12 particles with the Yukawa repulsion exp(−2r)/r in a periodic 3D cell

12 identical classical particles lie in a periodic cell of volume 12, which is the primitive cell of a bcc lattice. They and their images interact by v(r) = exp(−2r)/r. Enclose e₀, the least value of the energy per particle e.

Bounds, including those on the frustration, are rounded outwards (lower ones down, upper ones up). Gaps come from the printed bounds.

The edges are 2.498, 2.498, 2.498, and the wave exp(2πik·x) with indices (n₁ n₂ n₃) has k² = q/4.16, where q = n₁² + n₂² + n₃² + n₁n₂ + n₁n₃ + n₂n₃. Take Ewald's split v = s + w with s = ∫ exp(−τr²) exp(−1/τ) dτ/√(πτ) over τ > π, and let a hat denote the Fourier transform. Then e = b + ½ Σ s(r) + ½ Σ m ŵ(k). The first sum is over a particle's partners and images, averaged over particles, and the second over k ≠ 0, with m = |Σ exp(2πik·x)|²/144. The constant is b = [ŵ(0) − w(0)]/2 = 0.840122. Both sums are nonnegative, so e₀ ≥ 0.8401.

A Bravais lattice fits if its reciprocal basis has integer indices with determinant ±12. The best found are:
basis | q | first three r (partners) | ½ Σ s | ½ Σ m ŵ | e, at most
(0 2 0) (2 −1 −2) (1 −2 2) | 4, 5, 5 | 0.962 (2), 1.048 (2), 1.147 (2) | 0.025762 | 0.024326 | 0.89021
(0 2 0) (2 0 −2) (1 −2 2) | 4, 4, 5 | 0.962 (2), 1.048 (4), 1.249 (4) | 0.0281 | 0.0273 | 0.8956
(1 0 1) (2 −1 −2) (1 −3 1) | 3, 5, 6 | 0.899 (2), 1.02 (2), 1.075 (2) | 0.0361 | 0.0377 | 0.9140
(2 −2 0) (2 0 −2) (1 0 2) | 4, 4, 7 | 0.833 (2), 1.178 (2), 1.249 (8) | 0.04149 | 0.03346 | 0.9151
The best of 304 numerical descents is lower by 9×10⁻⁵. A particle's nearest partners average 2 at 0.96, 1 at 1.03, 2 at 1.12, 1.5 at 1.14–1.15, 0.5 at 1.16 and 4 at 1.22–1.24, and its verified energy gives e₀ ≤ 0.89012.

Following Delsarte and Yudin, move a function g(x) = Σ g_k cos(2πk·x)/12 from the first sum to the second. Both stay nonnegative if g lies below s summed over images and g_k ≥ −ŵ(k), and the bound rises by [g₀ − g(0)]/2. Linear programs find g, and Taylor bounds on boxes prove the inequality. Gaps are relative to the 0.0500 between b and the upper bound. Unused waves have g_k = 0, so their ½ Σ m ŵ is dropped, which is listed for the best trial on the same scale. The relaxed (dual) optimum can give an unused wave an impossible m ≤ −0.002, and the first with k² < 5.5 is named.
q up to | waves | lower bound | gap | dropped | violated | seconds
1 | 12 | 0.8473 | 86% | 49% | m(1 1 −1) = −0.50 | 0.07
3 | 42 | 0.8612 | 58% | 48% | m(3 0 0) = −0.13 | 0.09
5 | 78 | 0.8786 | 23% | 3.1% | m(3 1 −2) = −0.18 | 0.2
10 | 200 | 0.88304 | 14% | 0.11% | m(4 0 −1) = −0.0068 | 0.4
15 | 368 | 0.88306 | 14% | under 0.1% | m(5 −1 −1) = −0.048 | 0.6
20 | 554 | 0.88306 | 14% | under 0.1% | – | 0.7
So 0.88306 ≤ e₀ ≤ 0.89012.

Some waves of the best certificate, with m averaged over those related by symmetry (uncertified; 0 means zero within the solvers' tolerance):
indices | number | q | k | ŵ | ŵ + g_k | m, relaxed | m, trial
(1 0 0) | 12 | 1 | 0.490 | 0.318 | 0.308 | 0 | 2×10⁻⁵
(1 1 −1) | 6 | 2 | 0.693 | 0.0878 | 0.0653 | 0 | 0.0002
(2 0 −1) | 24 | 3 | 0.849 | 0.0292 | 0.0113 | 0 | 0
(2 0 0) | 12 | 4 | 0.981 | 0.0106 | 0 | 0.10 | 0.17
(2 1 −1) | 24 | 5 | 1.096 | 0.00407 | 0 | 0.24 | 0.25
(3 −1 −1) | 8 | 6 | 1.201 | 0.00162 | 0 | 0.23 | 0
(3 0 −1) | 48 | 7 | 1.297 | 0.000657 | 0 | 0.12 | 0.088
(2 2 −2) | 6 | 8 | 1.387 | 0.000272 | 0.00042 | 0 | 7×10⁻⁵
(3 0 0) | 12 | 9 | 1.471 | 0.000114 | 0 | 0.064 | 0.16
Over all waves, and from unrounded values, the trial's ½ Σ (ŵ + g_k) m is 1% of the gap, and its pairs' s − g is the rest.

The infinite fcc crystal has e = 0.88017. This cell provably frustrates it, by between 0.0028 and 0.010 per particle.